Hydrogen near a hard hyperbolic tip

Let r₁ and r₂ be the distances from z = −1 and z = 1 on the axis. An electron is kept to r₁ − r₂ > −1, with ψ = 0 on the boundary and H = −½∇² − 1/r₂, in atomic units. Enclose E, the lowest level with L_z = 0, in the 3D continuum.

Bounds are rounded outwards (lower ones down, upper ones up), as are the least and greatest ratios before they are added. Gaps come from the printed numbers.

Removing the wall gives E ≥ −1/2.

With ξ, η = (r₁ ± r₂)/2 and ψ = f(ξ)g(η), 2r₁r₂(H − ε)ψ/ψ = α(ξ) + β(η), where
  αf = (1 − ξ²)f″ − 2ξf′ − (2εξ² + 2ξ)f,
  βg = (η² − 1)g″ + 2ηg′ + (2εη² − 2η)g.
For positive f and g that vanish at the wall, min α + min β ≥ 0 proves E ≥ ε, and max α + max β ≤ 0 proves E ≤ ε, since (H − ε)ψ/ψ then has one sign (Barta). Write ε = −p²/2. Put t = (ξ − 1)/(ξ + 1) in f and η = 1 − 1.5t in g, with derivatives in t from now on. The form f = e^(−pξ)(ξ + 1)^σ u(t), with σ = 1/p − 1, keeps α bounded. When a quotient's numerator and denominator are expanded in t^j(1 − t)^(n − j), it is a weighted mean of the ratios of their coefficients.

At p = 1.1:
  121αu = −(121t − 242t² + 121t³)u″ − (121 − 796.4t + 143t²)u′ + (181.61 − t)u,
  u = 1,
  α = (181.61 − t)/121,
  with ratios 181.61/121 ≈ 1.501, 180.61/121 ≈ 1.493.
  3βg = −(4t − 3t²)g″ − (4 − 6t)g′ − (9.63 − 19.89t + 8.1675t²)g, and a finite β needs g″(1) = 2g′(1),
  g = (1 − t)(2 − t + t² − t³ + t⁴) = 2 − 3t + 2t² − 2t³ + 2t⁴ − t⁵,
  β = (−7.26 + 11.41t + 24.145t² − 92.3125t³ + 52.3125t⁴ + 28.0575t⁵ − 8.1675t⁶)/[3(2 − t + t² − t³ + t⁴)],
  with ratios −7.26/6 ≈ −1.210, −32.15/33 ≈ −0.974, −27.705/78 ≈ −0.355, −26.8325/99 ≈ −0.271, −74.555/72 ≈ −1.035, −34.185/30 ≈ −1.140, 8.185/6 ≈ 1.364.
Since 1.49 − 1.21 > 0, E ≥ −0.605.

At p = 0.8:
  αu = −(t − 2t² + t³)u″ − (1 − 4.7t + ½t²)u′ − (0.01 + 0.0625t)u,
  u = 59 + t,
  α = (−1.59 + 1.0025t − 0.5625t²)/(59 + t),
  with ratios −1.59/59 ≈ −0.0269, −2.1775/119 ≈ −0.0183, −1.15/60 ≈ −0.0192.
  75βg = −(100t − 75t²)g″ − (100 − 150t)g′ − (198 − 369t + 108t²)g,
  g = (1 − t)(2 − 2t² + 3t³ − t⁴ − t⁵ + t⁶) = 2 − 2t − 2t² + 5t³ − 4t⁴ + 2t⁶ − t⁷,
  β = (−196 + 1438t − 4520t² + 4868t³ + 1721t⁴ − 7495t⁵ + 3741t⁶ + 477t⁷ − 108t⁸)/[75(2 − 2t² + 3t³ − t⁴ − t⁵ + t⁶)],
  with ratios −196/150 ≈ −1.3067, −130/1200 ≈ −0.1083, 58/4050 ≈ 0.0143, −3030/7725 ≈ −0.3922, −5129/9300 ≈ −0.5515, −2977/7275 ≈ −0.4092, −2828/3600 ≈ −0.7856, −1924/1050 ≈ −1.8324, −74/150 ≈ −0.4933.
Since −0.018 + 0.015 < 0, E ≤ −0.320.

Polynomials fitted to flatten α and β do better, and are checked exactly. Numerical solutions guide the fits and each ε. The ranges are taken at ε ≈ E, and gaps are relative to the free level's binding 1/2. Degree 2 gave no enclosure, and degree 3 was dropped as too coarse.
degree | range of α | range of β | lower | upper | relative gap | seconds
4 | 2.6e-7 | 2.5 | −0.80 | −0.17 | 1.3 | 0.2
6 | 7.7e-9 | 0.40 | −0.488 | −0.393 | 0.19 | 0.1
8 | 3.2e-10 | 0.057 | −0.451 | −0.436 | 0.030 | 0.2
11 | 4.1e-12 | 0.0028 | −0.44398 | −0.44331 | 0.0013 | 0.2
15 | 2.2e-14 | 4.6e-5 | −0.443660 | −0.443649 | 2.2e-5 | 0.2
20 | 1.3e-15 | 2.5e-7 | −0.443654631 | −0.443654571 | 1.2e-7 | 0.3
α and β approach the separation constants 0.7089 and −0.7089 (uncertified).

Scaling the wall and both foci together:
nucleus's z | lower | upper
0.7 | −0.38505 | −0.38501
0.9 | −0.42814 | −0.42810
1 | −0.44367 | −0.44363
1.4 | −0.47925 | −0.47922